Two proposed lower bounds for Ga¹¹⁺

In atomic units and in the continuum, 20 electrons around a fixed charge 31 have H = Σ (pᵢ²/2 − 31/rᵢ) + Σ 1/rᵢⱼ, with 190 pairs. E is the lowest energy.
Test these claims.
(a) The repulsion is at least the Hartree energy, and so at least its tangent at a cloud with potential 20(1/r − 7.1/(e^(7.1r) − 1)), whose self-energy is below 20²·7.1/7. The screened levels sum to at least −1540.0, so E ≥ −1540.0 − 20²·7.1/7.
(b) Bazley's projection gives a pair a repulsion of at least 496/35, from ⟨r₁₂⟩ = 35/496. With 190 pairs added to the bare shells, E ≥ −(961/2)·(2 + 8/4 + 10/9) + 190·496/35.

Final and intermediate bounds are rounded outwards (lower ones down, upper ones up) unless marked otherwise, with their coefficients rounded in the safe direction. The gap comes from the printed bounds.

1. A trial state. For this bound, take the filling 1s² 2p⁶ 2s² 3d¹⁰, which needn't be the atom's own. Average over determinants and drop exchange. By Newton's theorem each pair repels by at most ⟨1/r⟩ of its later member, so each subshell sees a point charge Z* and can be hydrogenic. Within a nodeless one there is a further factor 1 − C(4n, 2n)/16ⁿ, at most 5/8 for 1s, 0.73 for 2p and 0.78 for 3d. Some combination of hydrogenic 1s and 2s is orthogonal to the 1s already chosen, and serves as 2s with energy at most −Z*²/8.
1s²: Z* = 31 − 5/16 = 30.6875, energy −2·30.6875²/2 ≤ −941
2p⁶: Z* = 31 − 2 − 2.5·0.73 = 27.175, energy −6·27.175²/8 ≤ −553
2s²: Z* = 31 − 8 − 0.5 = 22.5, energy −2·22.5²/8 ≤ −126
3d¹⁰: Z* = 31 − 10 − 4.5·0.78 = 17.49, energy −10·17.49²/18 ≤ −169
The sum gives E ≤ −1789.

2. A bound that holds. The bare shells give −(961/2)·(2 + 8/4 + 10/9) ≥ −2456. Let v = δ/(e^(δr) − 1). Lowering the centrifugal 1/r² to v² + δv makes −31v solvable (Eckart), with levels −(31/n − nδ/2)²/2 for all ℓ < n. Once n²δ ≥ 62 a level counts as 0, which is higher. Their filled sum is at least
S = −(31 − δ/2)² − 4(31/2 − δ)² − 5(31/3 − 3δ/2)² = −22103/9 + 310δ − 31δ²/2.
A cloud with potential Q(1/r − v) turns p²/2 − 31/r into Q/31 of the screened operator plus 1 − Q/31 of the bare one, and each is filled separately. The kernel (1 − e^(−μr))/r < 1/r is positive definite, and completing its square about a potential u(r)/r with u(0) = 0 gives Σ 1/rᵢⱼ ≥ Σ u(rᵢ)/rᵢ − ½∫(u′² + u″²/μ²)dr − 10μ. For u = Q(1 − rv) the integral term is Q²(δ + δ³/(5μ²))(15 − π²)/36, and (15 − π²)/36 < 1/7. The rows show the best Q from a scan of integers, and one other.
Q = 20, μ = 1.3δ: E ≥ (20/31)S − (11/31)·2456 − (400/7 + 400/(35·1.3²) + 20·1.3/2)δ ≥ −2456 + 123.0δ − 10δ², at least −2078 for δ = 6.2.
Q = 22, μ = 1.4δ: E ≥ (22/31)S − (9/31)·2456 − (484/7 + 484/(35·1.4²) + 20·1.4/2)δ ≥ −2456 + 129.8δ − 11δ², at least −2074 for δ = 5.9.

3. The claims.
(a) comes to about −1946, which the bounds here don't decide. The argument fails. The Hartree energy counts 20²/2 pairs where there are 190, and knows nothing of exchange or correlation. Step 2 pays for that through μ.
(b) comes to 236 (rounded down), and is false: the trial state lies at least 2025 below it. The projection only counts pairs with both electrons in 1s, and at most one of the 190 is there.

Result: −2074 ≤ E ≤ −1789. The gap is 15.9% of the trial state's total binding, 1789.